Onsager's lower bound for Mt²⁺

The meitnerium ion Mt²⁺ has 107 electrons and a fixed nucleus, with H = Σᵢ(−½∇ᵢ² − 109/rᵢ) + W (continuum, nonrelativistic, atomic units), where W sums 1/rᵢⱼ over 5671 pairs. Bound its lowest energy E by replacing W with a one-electron potential.

Bounds are rounded outwards (lower ones down, upper ones up). Gaps and percentages come from the printed numbers.

The Hartree–Fock determinant [Rn] 5f¹⁴ 6d⁷ ⁴F gives E ≤ −38383. Its repulsion, 14205, is a spherical Hartree energy of 14775 less X = 570 for exchange and self-interaction. Dropping W leaves hydrogenic shells with 2, 8, 18, 32 and 47 electrons, so E ≥ −109²(2/2 + 8/8 + 18/18 + 32/32 + 47/50) ≥ −58693.

Smear each electron into a unit cloud ∝ exp(−|x − xᵢ|²/s²). By Newton's theorem two clouds repel by at most 1/rᵢⱼ, and the 107 clouds minus any screening charge σ have positive Coulomb energy, a square that we drop. If σ is a sum of Gaussians with charges q and radii a,

W ≥ Σᵢu(rᵢ) − D,  u(r) = Σq erf(r/√(a² + s²))/r − 1/(√(2π)s),  D = ΣΣqq′/√(π(a² + a′²)).

The electrons are now independent, so E is at least the sum of the 107 lowest levels of −½∇² − 109/r + u, less D. One Gaussian, with q = 80.1, a = 0.2 and s = 0.051, makes u = 80.1 erf(r/√0.042601)/r − 1/(0.051√(2π)) and D = 80.1²/(0.2√(2π)) ≤ 12798.09. Sturm counts bound the levels from below, per electron: 1s² −5511.29, 2s² −1066.78, 2p⁶ −1063.49, 3s² −283.56, 3p⁶ −277.39, 3d¹⁰ −264.39, 4s² −83.82, 4p⁶ −78.05, 4d¹⁰ −65.58, 4f¹⁴ −44.04, 5s² −43.45, 5p⁶ −41.08, 5d¹⁰ −36.41, 5f¹⁴ −29.67, 6s² −28.98, 6p⁶ −27.82, 6d⁷ −25.57, so E ≥ −27837.47 − 12798.09 ≥ −40636.

Mean radii run from 0.014 to 1.8, so let each electron take, at each r, the allowed s that makes u largest. Each row refits the parameters (the first four rows start from the later ones), and its gap is measured from −38383.

Gaussians in σ | total charge | allowed widths | E ≥ | gap | gap/X | seconds
1 | 80.1 | 0.051 | −40636 | 2253 | 3.95 | 1
6 | 106.54 | 0.04 | −39671 | 1288 | 2.26 | 1
6 | 106.5 | 0.023, 0.087 | −39195 | 812 | 1.42 | 1
6 | 106.9 | 0.018, 0.048, 0.15 | −39066 | 683 | 1.20 | 1
1 | 78.9 | all | −40235 | 1852 | 3.25 | 0.5
2 | 95.8 | all | −39144 | 761 | 1.34 | 0.6
3 | 102.8 | all | −38969 | 586 | 1.03 | 2
4 | 104.4 | all | −38945 | 562 | 0.986 | 2
5 | 106.9 | all | −38940 | 557 | 0.977 | 3
6 | 106.7 | all | −38938 | 555 | 0.974 | 3

Of the first row's gap, more Gaussians alone remove 43%, free widths alone 18%, and both 75%.

With the single width 0.04, (q, a) = (0.74, 0.037), (3.8, 0.047), (13.4, 0.079), (33.6, 0.19), (36.8, 0.52), (18.2, 1.3) gives D ≤ 13989.86 and, per electron, the lower bounds 1s² −5408.38, 2s² −996.02, 2p⁶ −984.13, 3s² −268.34, 3p⁶ −257.57, 3d¹⁰ −233.24, 4s² −80.23, 4p⁶ −74.33, 4d¹⁰ −61.95, 4f¹⁴ −43.19, 5s² −26.33, 5p⁶ −23.72, 5d¹⁰ −18.65, 6s² −12.62, 5f¹⁴ −12.15, 6p⁶ −11.81, 6d⁷ −10.59, so E ≥ −25680.49 − 13989.86 ≥ −39671.

The last row's (q, a) = (1.5, 0.013), (4.7, 0.033), (12.7, 0.08), (32.2, 0.19), (37.3, 0.51), (18.3, 1.2) gives D ≤ 14694.04 (the unrounded sum of self-energies near 69.0, 267, 804, 2177, 1088, 111 and cross terms near 224, 265, 286, 124, 25.8, 778, 886, 387, 80.8, 2238, 1035, 218, 2490, 547, 591). At a few radii, with one term for each Gaussian and the smeared electron's self-energy last, adding the terms as rounded:

r | best s | u(r) | screened charge 109 − ru
0.01 | 0.0098 | 92 + 150 + 177 + 191 + 83 + 17 − 41 = 669 | 102.3
0.03 | 0.016 | 48 + 118 + 168 + 189 + 82 + 17 − 25 = 597 | 91.1
0.1 | 0.034 | 15.0 + 46.9 + 113.8 + 172.7 + 81.3 + 17.2 − 11.7 = 435.2 | 65.5
0.3 | 0.081 | 5.0 + 15.7 + 42.3 + 103.0 + 73.2 + 16.8 − 4.9 = 251.1 | 33.7
1 | 0.29 | 1.50 + 4.70 + 12.70 + 32.20 + 36.71 + 13.69 − 1.38 = 100.12 | 8.9
3 | 1.1 | 0.50 + 1.57 + 4.23 + 10.73 + 12.43 + 6.04 − 0.36 = 35.14 | 3.6

Its lowest levels, beside those of the bare nucleus:

subshell | electrons | −109²/2n² | level ≥ | running sum
1s | 2 | −5941 | −5286.25 | −10572.50
2s | 2 | −1485 | −956.40 | −12485.30
2p | 6 | −1485 | −932.69 | −18081.44
3s | 2 | −660 | −257.89 | −18597.22
3p | 6 | −660 | −245.40 | −20069.62
3d | 10 | −660 | −221.58 | −22285.42
4s | 2 | −371 | −73.09 | −22431.60
4p | 6 | −371 | −66.86 | −22832.76
4d | 10 | −371 | −54.98 | −23382.56
4f | 14 | −371 | −38.12 | −23916.24
5s | 2 | −238 | −18.33 | −23952.90
5p | 6 | −238 | −15.59 | −24046.44
5d | 10 | −238 | −10.58 | −24152.24
5f | 14 | −238 | −4.14 | −24210.20
6s | 2 | −165 | −3.68 | −24217.56
6p | 6 | −165 | −2.78 | −24234.24
6d | 7 | −165 | −1.37 | −24243.83

So E ≥ −24243.83 − 14694.04 ≥ −38938, and the gap of 555 is 1.4% of the upper bound's size and 3.9% of the repulsion. Deleting each Gaussian in turn, without refitting, costs 70, 355, 1340, 3762, 1643 and 131.

Evaluating each step in the determinant splits the gap (uncertified):

source | first row | last row
smearing | 839 | 240
square: clouds about their spherical mean | 489 | 309
square: that mean minus σ | 781 | 2
the rest: orbital relaxation, mesh and rounding | 144 | 4

The hole energy, u minus the potential of σ, stands in for exchange. Per electron:

orbital | ⟨r⟩ | s there | exchange | hole energy | ratio
1s | 0.014 | 0.011 | −38.6 | −58.7 | 1.5
2s | 0.058 | 0.023 | −16.4 | −28.3 | 1.7
2p | 0.048 | 0.021 | −16.4 | −31.4 | 1.9
3s | 0.14 | 0.043 | −8.69 | −15.7 | 1.8
3p | 0.13 | 0.041 | −8.57 | −16.5 | 1.9
3d | 0.12 | 0.038 | −8.45 | −17.4 | 2.1
4s | 0.29 | 0.079 | −4.78 | −8.73 | 1.8
4p | 0.29 | 0.079 | −4.63 | −8.92 | 1.9
4d | 0.28 | 0.076 | −4.38 | −9.06 | 2.1
4f | 0.26 | 0.071 | −4.03 | −9.20 | 2.3
5s | 0.58 | 0.16 | −2.49 | −4.63 | 1.9
5p | 0.59 | 0.16 | −2.34 | −4.55 | 1.9
5d | 0.63 | 0.17 | −2.04 | −4.29 | 2.1
5f | 0.74 | 0.20 | −1.50 | −3.65 | 2.4
6s | 1.3 | 0.40 | −0.921 | −1.92 | 2.1
6p | 1.4 | 0.44 | −0.786 | −1.74 | 2.2
6d | 1.8 | 0.59 | −0.534 | −1.27 | 2.4

Summed over the determinant's electrons, hole energies overshoot exchange by 40, 114, 151, 153, 70 and 13 in shells n = 1, 2, 3, 4, 5 and 6. The gap is 500 times the 6d orbital's binding energy, 1.11, far too coarse for ionization energies.